Diffusion coefficient of Metropolis Kawasaki dynamics of a lattice gas with nearest-neighbour attraction

Each site of an infinite chain is empty (0) or holds a particle (1). Strings of adjacent sites change at these rates:
0100 ⇌ 0010: 1 both ways
0101 ⇌ 0011: 1 forward, 1/15 back
1100 ⇌ 1010: 1/15 forward, 1 back
1101 ⇌ 1011: 1 both ways
The equilibrium is a Markov chain along the line, in which 1 follows 0 with probability 1/6 and 0 follows 1 with probability 1/4. Particles are conserved, so there is no gap: if nothing else is conserved, hydrodynamics predicts that a wave of small wave number k relaxes at the rate Dk². Bound the Green–Kubo coefficient D.

Bounds are rounded outwards (lower ones down, upper ones up). Percentages come from the printed bounds, and the one after “at least” is rounded down.

The density is 2/5, and the particle number's variance per site is χ = (6/25)(19/12)/(5/12) = 114/125. By the Varadhan–Spohn formula, Dχ is the infimum of ΣPc(d + δG)². The sum is over the forward moves, of probability P, rate c and particle displacement d, and δG is the change in any weighted count G of local patterns. G = 0 gives Dχ ≤ (1/48) + (1/240) + (1/16)(1/15) + (1/80) = 1/24, so D ≤ 125/2736.

Upper bounds. Let N count a pattern, with * for any site. Scaling one count optimally removes b²/A, where b = ΣPc·d·δG and A = ΣPc·δG². For G = N(1*11) − N(11*1), the flux Pc splits by (d, δG) as (1, −1): 133/23040, (1, 0): 301/11520, (1, 1): 41/4608, (1, 2): 1/1152. The distinct gains from a pattern of up to 4 sites that contains no 0, alone or less its mirror image:
G | b | A | D ≤
N(1*11) | 7/2880 | 23/2048 | 0.04512
N(1*11) − N(11*1) | 7/1440 | 209/11520 | 0.04426

Lower bounds. Take other reversible rates a, of either sign, on the same moves, such that forward minus backward rates in a window equal h(window less its last site) − h(window less its first). Then ΣPa·δG = 0 for every G, and Cauchy–Schwarz gives Dχ ≥ (ΣPad)²/Σ(Pa²/c).
With each rule padded to 4 sites, take a = 9 for 0100→0010, 15 for 0101→0011, 1 for 1100→1010, 7 for 1101→1011. Then h = 9[*1*] − 8[*11] − 6[1*1] − 8[11*] + 14[111], where brackets test a pattern. So Dχ ≥ (2/5)²/(167/40), and D ≥ 0.04202.
With each rule padded to 6 sites, take a = 26 for 001000→000100, 25 for 001001→000101, 25 for 101000→100100, 24 for 101001→100101, 30 for 001010→000110, 45 for 001011→000111, 15 for 101010→100110, 30 for 101011→100111, 2 for 011000→010100, 1 for 011001→010101, 3 for 111000→110100, 2 for 111001→110101, 22 for 011010→010110, 23 for 011011→010111, 23 for 111010→110110, 24 for 111011→110111. Then h = 26[**1**] − [**1*1] − 24[**11*] + 2[**111] + [*1**1] − 5[*1*1*] − 16[*1*11] − 24[*11**] + 30[*111*] + 14[*1111] + [1**1*] − [1*1**] − 14[1*1*1] + 14[1*111] − 16[11*1*] + 14[11*11] + 2[111**] + 14[111*1] + 14[1111*] − 28[11111]. So Dχ ≥ (829/720)²/(583427/17280), and D ≥ 0.04305.

Optimizing over all patterns, or all such rates, within a window:
sites | independent choices of a | D ≥ | D ≤ | seconds
2 | – | – | 0.04569 | <0.01
3 | – | – | 0.04569 | <0.01
4 | 2 | 0.04207 | 0.04426 | <0.01
5 | – | – | 0.04392 | 0.01
6 | 4 | 0.04305 | 0.04379 | 0.05
7 | – | – | 0.04374 | 0.2
8 | 10 | 0.04339 | 0.04371 | 0.8
10 | 32 | 0.04352 | – | 1

So 0.04352 ≤ D ≤ 0.04371, a width of 0.43% of the upper bound. The uncorrelated estimate G = 0 is too high by at least 4.5%.